Extinction rate of two strains with mutation

Each site of an infinite chain is empty (0) or holds a particle (of strain A or B). Strings of adjacent sites change as follows:
A → 0 at rate 1
B → 0 at rate 1.5
A → B at rate 0.25
B → A at rate 0.5
A0 → AA and 0A → AA at rate 0.5 each
B0 → BB and 0B → BB at rate 0.25 each
Bound the gap α above the empty state: the supremum of the rates at which the mean particle number decays exponentially from every finite start.

Bounds are rounded outwards (lower ones down, upper ones up). Percentages come from the printed bounds.

Let [w] count the occurrences of a pattern w, with * for any site, and let a prime denote the expected rate of change. Empty sites can be eliminated, as in [A0] = [A] − [AA] − [AB]. Then
[A]′ = −0.25[A] + 0.5[B] − [AA] − 0.5[AB] − 0.5[BA]
[B]′ = 0.25[A] − 1.5[B] − 0.25[AB] − 0.25[BA] − 0.5[BB]
[AA]′ = [A] − 3.5[AA] + [A*A] − [AAA] − [ABA]
[AB]′ = 0.25[AA] − 3.25[AB] + 0.5[BB] + 0.75[A*B] − 0.75[AAB] − 0.75[ABB]
[BA]′ = 0.25[AA] − 3.25[BA] + 0.5[BB] + 0.75[B*A] − 0.75[BAA] − 0.75[BBA]
[BB]′ = 0.5[B] − 4.5[BB] + 0.5[B*B] − 0.5[BAB] − 0.5[BBB]

Lower bounds. These equations need not close. It is enough to find a combination F, at least a multiple of the particle number, with F′ ≤ −γF in every finite configuration; then α ≥ γ.
- F = 5[A] + 2[B] has F′ = −0.75[A] − 0.5[B] − 5[AA] − 3[AB] − 3[BA] − [BB]. On the configurations A, B, AA, AB, BA, BB, −F′/F is 0.15, 0.25, 0.65, 0.61, 0.61, 0.50. In general −F′ − 0.15F = 0.2[B] + 5[AA] + 3[AB] + 3[BA] + [BB] ≥ 0, so α ≥ 0.15.
- F = 20[A] + 9[B] − 7[AA] − 4[AB] − 4[BA] − 2[BB] = 13[A] + 7[B] + 4[0A] + 2[0B] + 3[A0] + [AB] has F′ = −9.75[A] − 4.5[B] + 2.5[AA] + 0.75[AB] + 0.75[BA] + 0.5[BB] − 7[A*A] − 3[A*B] + 7[AAA] + 3[AAB] + 7[ABA] + 3[ABB] − 3[B*A] − [B*B] + 3[BAA] + [BAB] + 3[BBA] + [BBB]. On the configurations A, B, AA, AB, BA, BB, −F′/F is 0.49, 0.50, 0.52, 0.54, 0.54, 0.53. In general −F′ − 0.48F = 0.15[A] + 0.18[B] + 0.86[AA] + 1.17[AB] + 1.17[BA] + 0.46[BB] + 7[A0A] + 3[A0B] + 3[B0A] + [B0B] ≥ 0, so α ≥ 0.48.

Upper bounds. Ending the process once its particles span more than 2 sites only speeds the decay. The shapes A, B, AA, AB, BA, BB then have the generator G = [[−2.25,0.25,1,0,0,0], [0.5,−2.5,0,0,0,0.5], [2,0,−3.5,0.25,0.25,0], [1.5,1,0.5,−4,0,0.25], [1.5,1,0.5,0,−4,0.25], [0,3,0,0.5,0.5,−4.5]]. The vector f = (45, 29, 46, 44, 44, 38) has −Gf = (48, 31, 49, 47, 47, 40) ≤ 1.07f, so α ≤ 1.07. Widths 1, 2, 3, 5, 7 with f optimized give 2.00, 1.07, 0.763, 0.583, 0.543 (the last in 2 s).

An F with F′ ≥ −γF likewise gives α ≤ γ. Linear programs over the patterns up to each length, verified in integers, give:
length | α ≥ | α ≤ | seconds
1 | 0.156 | 1.11 | 0.2
2 | 0.509 | 0.699 | 0.2
3 | 0.526 | 0.600 | 0.3
4 | 0.529 | 0.562 | 0.8
5 | 0.529 | 0.545 | 11

So 0.529 ≤ α ≤ 0.543, a width of 2.6% of the upper bound. Counts of single sites reach 29% of the upper bound.